Stark shift of pyridazine-3-carbaldehyde at 1 kV/cm

Treat pyridazine-3-carbaldehyde (SMILES O=Cc1cccnn1), with the dihedral N–C–C–O near 180°, as a rigid rotor with principal axes a, b and c, ignoring nuclear spin and any torsion or inversion (whose tunnelling can average away a component of a real dipole). Its calculated dipole (B3LYP/def2-SVPD) is 2.18 D along the a axis and 2.82 D along the b axis. With no angular momentum about the field, a state is a function of the field's direction n = (x, y, z) in the frame (a, b, c). In GHz, with its rounded rotational constants, a coupling of 0.5034 per D·kV/cm and L = −i n×∇ on the unit sphere,

H = 5.49 L_x² + 1.63 L_y² + 1.26 L_z² − 1.1x − 1.42y.

Bound its lowest eigenvalue E, and how well 1 kV/cm orients the dipole. All claims are about this model, not about experiment.

Bounds, including derived ones and any figure marked "at least", are rounded outwards (lower ones down, upper ones up), and the field term's minimum is rounded down. Gaps and percentages come from the printed bounds.

The field term alone gives E ≥ −1.79622. To use the kinetic energy, take Barta's bound E ≥ min Hψ/ψ with ψ = exp(k·n). The linear part of this local energy is (2.89k_x − 1.1)x + (6.75k_y − 1.42)y, when k_z = 0, and the rest is −5.49(n×k)_x² − 1.63(n×k)_y² − 1.26(n×k)_z². Cancelling the linear part, with k ≈ (0.381, 0.21, 0), proves E ≥ −0.480. The better choice k = (0.3, 0.19, 0) has

Hψ/ψ ≈ −0.233x − 0.1375y − 0.0455x² + 0.1436xy − 0.1134y² − 0.3449z².

Add 0.345(x² + y² + z² − 1), which is zero, and complete the squares:

0.2995(x + 0.2398y − 0.389)² + 0.2144(y − 0.1904)² + 0.000111z² − 0.3981.

Done in exact fractions, this gives E ≥ −0.399.

From above, k = (0.36, 0.205, 0) has |⟨n⟩| = coth 2|k| − 1/(2|k|) = 0.2643176, with |k| = 0.4142765, and energy (0.2643176/0.4142765)(1.445·0.36² + 3.375·0.205² − 1.1·0.36 − 1.42·0.205). Hence E ≤ −0.22840.

For a convergent ladder, keep the spherical harmonics up to J, and within the rest replace the field term by its minimum, about −1.79622. That lowers H and leaves only shell J + 1 coupled; higher shells lie above 1.26(J + 2)(J + 3) − 1.79622. At J = 0 the coupled levels solve E = −1.1²/[3(1.094 − E)] − 1.42²/[3(4.954 − E)], the rest of shell 1 lies at 5.324, and the bound is the least of all these.

J | lower | Ritz (upper) | gap/|E| | time
0 | −0.40 | 0 | 174% | 5 ms
1 | −0.2300 | −0.2257 | 1.9% | 6 ms
2 | −0.229298 | −0.229287 | 0.0048% | 7 ms
3 | −0.22929715 | −0.22929712 | 1.3×10⁻⁵% | 6 ms

So the exponentials miss E by 74% from below and 0.39% from above, and the ladder passes them at J = 1 and J = 2. Second-order perturbation theory, −(1.1²/2.89 + 1.42²/6.75)/3 = −0.23914, is too low by at least 0.0098. Harmonic libration about the field, with quanta 2.128 and 3.811, gives half their sum less 1.79622, or 1.1733, too high by at least 1.4. Taken alone, the dipole along a gives [−0.13498, −0.13497] and the dipole along b gives [−0.098617, −0.098616]; their sum is too low by at least 0.0042.

E is concave in the field, and its slope against the relative field is −√(1.1² + 1.42²)⟨cos⟩, for the angle between dipole and field. At 0.99 and 1.01 kV/cm it is at least −0.224909 and −0.233724, against at most −0.229297 midway. So (−0.224909 + 0.229297)/0.01 ≤ √(1.1² + 1.42²)⟨cos⟩ ≤ (−0.229297 + 0.233724)/0.01, and for pyridazine-3-carbaldehyde ⟨cos⟩ lies in [0.2442, 0.2465]. The last Ritz state has ⟨n⟩ = (0.231, 0.132, 0), uncertified, for a dipole along (0.612, 0.791, 0). The next eigenvalue of this H, 2.89 above E without a field, lies in [2.919239, 2.919241] by the last row's matrices, which is 3.14853 to 3.14854 above it.

Gaps and ratios use the printed bounds unless stated. Intermediate decimals and uncertified values are each rounded from full precision, but the libration estimate uses the printed ones. The comparisons with E use the table's best bounds, which are tighter than the worked exponentials'.